A one-dimensional mixture of three Bose gases and one Fermi gas with contact repulsion

Spinless particles fill an infinite line, with ħ = 1, total density 1 and pair potentials λc δ(x − x′). We bound the ground-state energy per particle, E, at λ = 0.05, 0.2, 1 and 5.

Species | Density | Mass | c with A | c with B | c with C | c with D
A (boson) | 0.3 | 1 | 6 | 4 | 3 | 2
B (boson) | 0.5 | 1.25 | 4 | 6 | 5 | 1
C (boson) | 0.1 | 2 | 3 | 5 | 8 | 1
D (fermion) | 0.1 | 4 | 2 | 1 | 1 | –

Bounds on E and e(γ) are rounded outwards (lower ones down, upper ones up). Gaps come from the printed numbers.

A Lieb–Liniger gas of density n, inverse mass μ and coupling g has the energy density μn³e(γ)/2, with γ = g/(μn). Here e rises from γ at weak coupling to π²/3, and is enclosed from its integral equation, at the unrounded γ. The lowest state of any symmetry is bosonic, so this is a lower bound for any set of species that share μ and g. Split H into such pieces, where the μ's of those that hold a species add to at most its 1/mass, and the g's of those that hold a pair to at most its λc. The pieces' energies add to a lower bound. Like fermions never meet, so their coupling counts as ∞.

λ | Piece | n | μ | g | γ | e(γ) ≥ | Energy
0.05 | ABCD | 1 | 0.12 | 0.05 | 0.417 | 0.3136 | 0.01882
0.05 | ABC | 0.9 | 0.23 | 0.1 | 0.483 | 0.3555 | 0.02980
0.05 | AB | 0.8 | 0.3 | 0.05 | 0.208 | 0.1707 | 0.01311
0.05 | AD | 0.4 | 0.13 | 0.05 | 0.962 | 0.6201 | 0.00258
0.05 | BC | 0.6 | 0.149 | 0.1 | 1.12 | 0.6958 | 0.01120
0.05 | A | 0.3 | 0.22 | 0.05 | 0.758 | 0.5143 | 0.00153
0.05 | C | 0.1 | 0.001 | 0.15 | 1500 | 3.281 | 2×10⁻⁶
So E ≥ 0.0770.
0.2 | ABCD | 1 | 0.13 | 0.2 | 1.54 | 0.8778 | 0.0571
0.2 | ABC | 0.9 | 0.27 | 0.4 | 1.65 | 0.9203 | 0.0906
0.2 | AB | 0.8 | 0.23 | 0.2 | 1.09 | 0.6809 | 0.0401
0.2 | AD | 0.4 | 0.116 | 0.2 | 4.31 | 1.646 | 0.0061
0.2 | BC | 0.6 | 0.0966 | 0.28 | 4.83 | 1.740 | 0.0182
0.2 | A | 0.3 | 0.254 | 0.2 | 2.62 | 1.248 | 0.0043
0.2 | B | 0.5 | 0.0734 | 0.12 | 3.27 | 1.420 | 0.0065
0.2 | C | 0.1 | 0.0034 | 0.72 | 2120 | 3.283 | 6×10⁻⁶
0.2 | D | 0.1 | 0.004 | ∞ | ∞ | 3.289 | 7×10⁻⁶
So E ≥ 0.222. Unused coupling: BC 0.12.
1 | ABCD | 1 | 0.2 | 1 | 5.00 | 1.768 | 0.1768
1 | ABC | 0.9 | 0.298 | 1.74 | 6.49 | 1.981 | 0.2152
1 | AB | 0.8 | 0.3 | 1.26 | 5.25 | 1.809 | 0.1389
1 | AD | 0.4 | 0.0476 | 0.74 | 38.9 | 2.976 | 0.0045
1 | A | 0.3 | 0.1544 | 1.26 | 27.2 | 2.857 | 0.0060
1 | B | 0.5 | 0.002 | 2 | 2000 | 3.283 | 0.0004
1 | C | 0.1 | 0.002 | 5.26 | 26300 | 3.288 | 3×10⁻⁶
1 | D | 0.1 | 0.0024 | ∞ | ∞ | 3.289 | 4×10⁻⁶
So E ≥ 0.541. Unused coupling: AC 0.26, AD 0.26, BC 2.26.
5 | ABCD | 1 | 0.25 | 5 | 20.0 | 2.724 | 0.3405
5 | ABC | 0.9 | 0.25 | 7.6 | 33.8 | 2.933 | 0.2673
5 | AB | 0.8 | 0.3 | 7.4 | 30.8 | 2.902 | 0.2229
5 | A | 0.3 | 0.2 | 10 | 167 | 3.212 | 0.0087
So E ≥ 0.839. Unused coupling: AC 2.4, AD 5, BB 10, BC 12.4, CC 27.4.

From above, a group of species shares one Lieb–Liniger wavefunction, with μ averaged over its particles and g over its pairs. Groups that overlap are independent, and add the mean field λc n n′ for each two of their species. Separate domains divide the line; n is then the density inside one, and its energy is weighted by its share.

λ | Group | Domain (share) | n | μ | g | γ | e(γ) ≤ | Energy
0.05 | ABC | 1 (1) | 0.9 | 5/6 | 20/81 | 0.329 | 0.2561 | 0.07779
0.05 | D | 1 (1) | 0.1 | 0.25 | ∞ | ∞ | 3.290 | 0.00041
Mean field adds 0.00600, so E ≤ 0.0842.
0.2 | ABC | 1 (1) | 0.9 | 5/6 | 80/81 | 1.32 | 0.7853 | 0.2385
0.2 | D | 1 (1) | 0.1 | 0.25 | ∞ | ∞ | 3.290 | 0.0004
Mean field adds 0.0240, so E ≤ 0.263.
1 | AB | 1 (0.85) | 16/17 | 0.875 | 81/16 | 6.15 | 1.939 | 0.6012
1 | C | 2 (0.15) | 2/3 | 0.5 | 8 | 24.0 | 2.807 | 0.0312
1 | D | 2 (0.15) | 2/3 | 0.25 | ∞ | ∞ | 3.290 | 0.0183
Mean field adds 0.0667, so E ≤ 0.718.
5 | AB | 1 (0.84) | 20/21 | 0.875 | 405/16 | 30.4 | 2.898 | 0.9200
5 | C | 2 (0.09) | 10/9 | 0.5 | 40 | 72.0 | 3.115 | 0.0961
5 | D | 3 (0.07) | 10/7 | 0.25 | ∞ | ∞ | 3.290 | 0.0839
So E ≤ 1.100.

Method | λ = 0.05 | λ = 0.2 | λ = 1 | λ = 5
E ≥, pieces of one species (0.03 s per λ) | 0.0350 | 0.090 | 0.166 | 0.199
E ≥, pieces of up to two species (0.1 s) | 0.0662 | 0.189 | 0.427 | 0.619
E ≥, pieces of up to three species (0.2 s) | 0.0761 | 0.220 | 0.537 | 0.827
E ≥, pieces of up to four species (0.2 s) | 0.0770 | 0.222 | 0.541 | 0.839
E ≤, all independent | 0.0881 | 0.303 | 1.227 | 5.500
E ≤, one group | 1.2749 | 1.275 | 1.275 | 1.275
E ≤, all apart | 0.1306 | 0.356 | 0.809 | 1.115
E ≤, best grouping | 0.0842 | 0.263 | 0.718 | 1.100
best gap/upper bound | 8.6% | 16% | 25% | 24%